TM gap above band 1 of a hexagonal photonic crystal of round rods, with plane group p3

Light in the plane of an infinite crystal obeys −∇²E = (2πν)² εE, for the field perpendicular to the plane, where ν is 1 over the vacuum wavelength. The cell is spanned by two unit vectors 120° apart. With centres in fractional coordinates, ε = 9 in discs of radius 0.07 centred at (0, 0.8), (0.2, 0.2) and (0.8, 0); ε = 9 in a disc of radius 0.05 centred at (1/3, 2/3); and ε = 1 elsewhere. Bound max ν₁(k) and min ν₂(k) over the Brillouin zone.

Bounds, including that on |k|, are rounded outwards (lower ones down, upper ones up). So are the percentages that bound gap/midgap, which come from the printed bounds on ν.

Wave vectors are listed in the reciprocal basis, so exp(2πi G·r) is periodic for integers G = (h, j), and |G|² = (4/3)[h² + hj + j²]. The discs fill f = 3×π×0.07²/(√3/2) ≈ 0.05333 and π×0.05²/(√3/2) ≈ 0.009069 of the cell. So ε has mean 1.499 and Fourier coefficients 8 × Σ f F S, where F = 2J₁(x)/x at x = 2π|G| × radius, and S is the mean of exp(−2πi G·r) over the centres. These are the first few, with each entry calculated from unrounded values:

G | G² | x | F | S | coefficient
(1, 0) | 4/3 | 0.51, 0.36 | 0.968, 0.984 | 0.539, −0.5 − 0.866i | 0.187 − 0.062i
(1, 1) | 4 | 0.88, 0.63 | 0.906, 0.951 | −0.064 + 0.438i, 1 | 0.044 + 0.169i
(2, 0) | 16/3 | 1.02, 0.73 | 0.876, 0.936 | −0.206, −0.5 + 0.866i | −0.111 + 0.059i
(1, 2) | 28/3 | 1.34, 0.96 | 0.791, 0.889 | −0.436 + 0.709i, −0.5 + 0.866i | −0.179 + 0.295i
(2, 1) | 28/3 | 1.34, 0.96 | 0.791, 0.889 | −0.436 + 0.709i, −0.5 − 0.866i | −0.179 + 0.183i
(3, 0) | 12 | 1.52, 1.09 | 0.737, 0.859 | −0.206, 1 | −0.002
(2, 2) | 16 | 1.76, 1.26 | 0.660, 0.815 | −0.436 + 0.709i, 1 | −0.064 + 0.200i

Write [g] for a function's matrix in the kept plane waves. Ritz's method, with [ε], gives upper bounds. By Cauchy–Schwarz, multiplication by a positive g is at least the operator that is [1/g]⁻¹ on those waves and 0 on the rest. Apply that to g = c − ε, with a constant c > 9. The omitted waves then decouple and see ε = c. So replacing [ε] by c − [1/g]⁻¹ gives lower bounds, so long as each omitted wave has |k + G|² ≥ cν².

For example, at k = (1/2, 0) keep the two waves with |k + G|² = 1/3, the next having 1. The better standing wave puts 0.0624 + 0.0246 of its square in the discs, so ν₁² ≤ (1/3)/(0.0870×9 + 0.9130×1), or ν₁ ≤ 0.444. For ν = 0.302, c ≈ 10.96, and the replacement's larger eigenvalue is c − 1/(0.0870×0.51020 + 0.9130×0.10040) ≈ 3.610, at most |k|²/ν² ≈ 3.655. So ν₁ ≥ 0.302 there.

Symmetry and time reversal leave 1/6 of the zone, a triangle with corners Γ = (0, 0), K′ = (2/3, −1/3) and K = (1/3, 1/3). There |k| ≤ 0.667, so c = (least omitted |G| − 0.667)²/0.8², rounded down, serves up to ν = 0.8. Where a coarse search puts the edges:

waves | next G² | c | ν₁ at K′ | ν₂ at M = (1/2, 0) | time
13 | 16/3 | 4.21 | ≤ 0.481, no lower bound | ≤ 0.499, no lower bound | 4 ms
43 | 52/3 | 19.1 | [0.443, 0.473] | [0.469, 0.494] | 10 ms
121 | 48 | 61.2 | [0.4661, 0.4695] | [0.4884, 0.4911] | 50 ms
349 | 388/3 | 179 | [0.46846, 0.46923] | [0.49030, 0.49081] | 0.7 s

With 349 waves, the symmetry points and corners have:

k | vacuum ν² | ν₁ | ν₂
Γ | 0, 4/3 (×6) | [0.000, 0.001] | [0.744, 0.746]
M = (1/2, 0) | 1/3 (×2) | [0.427, 0.429] | [0.490, 0.491]
K′ | 4/9 (×3) | [0.468, 0.470] | [0.540, 0.541]

The quadratic form is convex in k. So on a triangle, the top Ritz value in the centre's lowest state is greatest at a corner, and bounds ν₁ from above. Five triangles give ν₁ ≤ 0.5167:

corners | its ν there
Γ, (1/3, −1/6), (1/6, 1/6) | 0.0138, 0.2707, 0.2707
(1/6, 1/6), (1/3, −1/6), (1/3, 1/12) | 0.2692, 0.2693, 0.3538
(1/6, 1/6), (1/3, 1/12), (1/4, 1/4) | 0.2711, 0.3520, 0.3970
(1/4, 1/4), (1/3, 1/12), K | 0.3960, 0.3583, 0.5072
(1/3, −1/6), K′, K | 0.2834, 0.5157, 0.5167

For ν₂, take the lower-bound form, replace it by its tangent in k at the centre, and add a large penalty, of rank one, on its own lowest state there. The least eigenvalue is then at most ν₂², and concave in k, so it's least at a corner. Five triangles give ν₂ ≥ 0.4484, as the worst cell keeps the better bound that the same test gave on a larger cell, from which it was cut:

corners | its ν there | bound kept from a larger cell
Γ, (1/3, −1/6), (1/6, 1/6) | 0.7359, 0.6239, 0.6239 | –
(1/6, 1/6), (1/3, −1/6), K | 0.6329, 0.6044, 0.4607 | –
(1/3, −1/6), (1/2, −1/4), (1/2, 0) | 0.6284, 0.5638, 0.4423 | 0.4484 on (1/3, −1/6), K′, (1/2, 0)
(1/3, −1/6), (1/2, 0), K | 0.6005, 0.4646, 0.4656 | –
(1/2, −1/4), K′, (1/2, 0) | 0.5585, 0.5137, 0.4539 | –

Now bisect the worst cell repeatedly, each half keeping its parent's bound if that is better.

triangles | max ν₁ ≤ | min ν₂ ≥ | gap/midgap ≥ | time
1 + 1 | 0.5288 | 0.4206 | not proved | 0.2 s
5 + 5 | 0.5167 | 0.4484 | not proved | 1.6 s
20 + 20 | 0.4745 | 0.4817 | 1.5% | 8.0 s
80 + 80 | 0.4693 | 0.4902 | 4.3% | 32 s

So 0.4693 < ν < 0.4902 has no TM mode. Conversely ν₁ ≥ 0.46846 at K′ and ν₂ ≤ 0.49081 at M = (1/2, 0), which encloses both edges and limits the ratio to 4.7%. Before rounding, the cutoff's uncertainty in those two levels makes up nearly all of the enclosures' combined width. The Ritz states of ν₁ at K and ν₂ at M = (1/2, 0) hold 61% and 37% of their electric energy where ε = 9.

TE modes fill this gap: band 1 runs from 0 at Γ to above 0.612 at K′.

With 151 waves and other sizes:

radius | max ν₁ | min ν₂
0.055, 0.035 | [0.517, 0.523] | [0.521, 0.525]
0.065, 0.045 | [0.482, 0.487] | [0.499, 0.503]
0.075, 0.055 | [0.449, 0.454] | [0.475, 0.479]
0.085, 0.065 | [0.419, 0.424] | [0.452, 0.456]